Temple and Schur bounds for Cu₄ as a cubane

All 4 sites are Cu²⁺ (s = 1/2). H = Σ J Sᵢ·Sⱼ over 6 bonds (model values, cm⁻¹):
J = 40 on 1–3
J = 35 on 2–4
J = 30 on 1–2, 1–4, 3–4
J = 26 on 2–3
Bound E(S), the lowest energy of total spin S, and find the ground state's spin.

Bounds are rounded outwards (lower ones down, upper ones up), and the terms of Schur's sum are rounded up. Errors and differences come from the printed numbers.

With S(…) summing spins, H is H₀ = 40 S₁·S₃ + 35 S₂·S₄ + 30 S(1,3)·S(2,4) plus V = −4 S₂·S₃. If S(1,3) and S(2,4) have spins a and b, H₀ has Kambe's levels ε = 5 a(a+1) + 2.5 b(b+1) + 15 S(S+1) − 56.25. Also −4 S₂·S₃ ≥ −4×(1/2)×(1/2) = −1.

By Weyl, a sector's nth level is at least its nth ε − 1; ρ is this bound for n = 2. Its first Kambe state has ⟨H⟩ = η ≥ E, where each bond of V adds J × projection factors × the dot product of the groups it joins. V's squared elements w to other states follow from 6j symbols, and only nonzero ones are listed. Temple gives E ≥ η − Σw/(ρ − η) if η < ρ. The Schur complement gives E ≥ L if L < ρ and Σ w/(ε − 1 − L) ≤ η − L.

S = 1, 3 multiplets: (a, b) = (0, 1) at ε = −21.25, (1, 0) at −16.25, (1, 1) at −11.25.
  η = −21.25 + 0 = −21.25, and ρ = −17.25.
  To (1, 0) at −16.25: w = 4²×1/16 = 1
  To (1, 1) at −11.25: w = 4²×1/8 = 2
  Temple: E ≥ −21.25 − 3/4 ≥ −22.000.
  Schur: L = −21.688 works, as 1/4.438 + 2/9.438 ≤ 0.2254 + 0.212 = 0.4374 ≤ 0.438.

S = 0, 2 multiplets: (a, b) = (0, 0) at ε = −56.25, (1, 1) at −41.25.
  η = −56.25 + 0 = −56.25, and ρ = −42.25.
  To (1, 1) at −41.25: w = 4²×3/16 = 3
  Temple: E ≥ −56.25 − 3/14 ≥ −56.465.
  Schur: L = −56.462 works, as 3/14.212 ≤ 0.2111 ≤ 0.212.

Diagonalization certifies −21.5589 ≤ E(1) ≤ −21.5588. Errors from that upper end, relative to η − E ≈ −21.25 + 21.5588 = 0.3088, with Schur and Ritz keeping the lowest Kambe states exactly:
  Weyl: ≥ −22.25 (224%)
  Temple: ≥ −22.000 (143%)
  1 state: ≥ −21.688 (42%), ≤ −21.25 (100%)
  2 states: ≥ −21.585 (8.5%), ≤ −21.442 (38%)
Second-order perturbation theory, −21.25 − 1/5 − 2/10 ≈ −21.650, is too low by 30% of η − E.

For other spins Weyl gives E(2) ≥ 47.75 from (1, 1). So S = 0 is lowest, by between −21.5589 + 56.25 = 34.6911 and −21.5588 + 56.462 = 34.9032 cm⁻¹.